Quantum bond vibrations in a C₁₆H₁₂ skeleton with one six-membered ring and two seven-membered rings

In a Su–Schrieffer–Heeger model without Coulomb terms, 16 π electrons in all, each of spin ½, move on 16 carbon atoms, bonded along 1–2–3–4–5–6–7–8–9–10–11–1, 4–10, 6–16–15–14–13–12–7. The one-electron matrix h has −t on each of the 18 bonds, and each t is the coordinate of its own untruncated oscillator, with the potential (t − 1)²/κ and the quantum ω. In units of an unstrained bond's hopping, κ = 1 and ω = 0.05. Enclose the ground energy E, counted from the free oscillators' zero-point energy.

Bounds are rounded outwards (lower ones down, upper ones up), and both terms of a bond's energy are rounded so as to lower it. The tables' gaps come from the printed numbers.

At t = 1, det(x + h) = x¹⁶ − 18x¹⁴ + 129x¹² − 474x¹⁰ − 4x⁹ + 959x⁸ + 32x⁷ − 1063x⁶ − 84x⁵ + 595x⁴ + 86x³ − 130x² − 28x + 1. The occupied Hückel levels are −2.378, −2.060, −1.580, −1.507, −1.254, −1.129, −0.765, −0.031, which before rounding give −21.409. A Lewis structure that doubles 1–11, 2–3, 4–10, 5–6, 7–12, 8–9, 13–14, 15–16, at t = 2, gives E ≤ −8·3 = −24.

At any geometry the electrons' energy is at least −tr|X|, with X = h − μ, and tr|X| ≤ tr(A + XA⁻¹X)/2 for every matrix A > 0. That is quadratic in the t's, so H lies above a set of softened harmonic oscillators. For μ = 0 and a diagonal A, each atom adds −A/2. A bond gains −ct², with c the mean of 1/A on its two atoms, and its ground energy is −c/(1 − κc) + (ω/2)(√(1 − κc) − 1).
A = 2.5, as in McClelland's bound, gives E ≥ −16·1.25 − 18(0.6667 + 0.0057) = −32.1032. Better, take A = 2.4 on the twelve atoms with two bonds and 2.8 on the four atoms with three bonds:
eight bonds of type 2–2: c = 5/12, 1 − κc = 7/12, energy −0.7143 − 0.006
eight bonds of type 2–3: c = 65/168, 1 − κc = 103/168, energy −0.6311 − 0.0055
two bonds of type 3–3: c = 5/14, 1 − κc = 9/14, energy −0.5556 − 0.005
So E ≥ −(12·2.4 + 4·2.8)/2 − 8·0.7203 − 8·0.6366 − 2·0.5606 = −31.9764.

From above, relaxing the bonds to t = 1 + κp, with p the bond order, moves the levels to −3.71, −3.27, −2.59, −2.43, −2.02, −1.77, −1.37, −0.35, at an elastic cost of 6.906. From the unrounded levels, that determinant gives E ≤ −28.117, and mixing in states with one phonon and one electron–hole pair gives E ≤ −28.154 (20 ms). The unrounded levels' HOMO–LUMO gap goes from 0.315 to 1.113. The tables give upper minus lower bound relative to the upper bound's gain over Hückel, here 6.745. The choice A = |X|, with μ at the Fermi level, makes the inequality exact at one geometry. At the relaxed one its diagonal is 2.19, 2.20, 2.14, 2.44, 1.98, 2.41, 2.37, 2.13, 2.10, 2.42, 2.16, 2.03, 2.14, 2.09, 2.15, 2.08. The first two rows are worked above, and each later bound is a separate certificate with a full matrix A.
A | E ≥ | gap
a number | −32.1032 | 59%
by number of bonds | −31.9764 | 57%
|X| with every t ≈ 1.59 | no bound: the oscillators are unstable | undefined
|X| at the relaxed geometry | −28.313 | 2.4%
optimized (0.1 s) | −28.308 | 2.3%

At the relaxed geometry the comparison potential touches the true one and is convex, so for classical nuclei that geometry is the global minimum (to 10⁻⁶ in energy). The optimized A leaves frequencies of 0.20 to 0.80 times ω. Against the determinant it loses 0.191, 1.4% of that in the potential's minimum and 98.6% in zero-point energy, while the phonon admixture gains 0.037. Uncertified:
bonds | Hückel p | relaxed t | mean t in the lower bound
1–2 | 0.64 | 1.65 | 1.64
1–11 | 0.67 | 1.66 | 1.67
2–3 | 0.68 | 1.67 | 1.67
3–4 | 0.59 | 1.63 | 1.61
4–5 | 0.50 | 1.38 | 1.40
4–10 | 0.52 | 1.57 | 1.56
5–6 | 0.64 | 1.80 | 1.76
6–7 | 0.47 | 1.36 | 1.37
6–16 | 0.48 | 1.36 | 1.38
7–8 | 0.47 | 1.35 | 1.37
7–12 | 0.63 | 1.79 | 1.75
8–9 | 0.78 | 1.88 | 1.85
9–10 | 0.46 | 1.34 | 1.36
10–11 | 0.61 | 1.64 | 1.63
12–13 | 0.60 | 1.43 | 1.47
13–14 | 0.69 | 1.84 | 1.79
14–15 | 0.56 | 1.40 | 1.43
15–16 | 0.74 | 1.86 | 1.83

one change | range of relaxed t | E ≥, relaxed A | E ≥, optimized A | E ≤ | gap
ω = 0.03 | as above | −28.235 | −28.233 | −28.140 | 1.4%
ω = 0.3 | as above | −29.286 | −29.188 | −28.317 | 13%
ω = 0.5 | as above | −30.065 | −29.823 | −28.425 | 20%
ω = 1 | as above | −32.012 | −31.250 | −28.644 | 36%
κ = 0.1 | 1.04 to 1.08 | −22.095 | −22.095 | −22.070 | 3.8%
κ = 0.2 | 1.09 to 1.16 | −22.781 | −22.780 | −22.733 | 3.5%
κ = 0.3 | 1.12 to 1.25 | −23.467 | −23.465 | −23.399 | 3.3%
κ = 1.2 | 1.39 to 2.07 | unstable | −29.716 | −29.546 | 2.1%
κ = 1.5 | 1.45 to 2.36 | unstable | −31.849 | −31.658 | 1.9%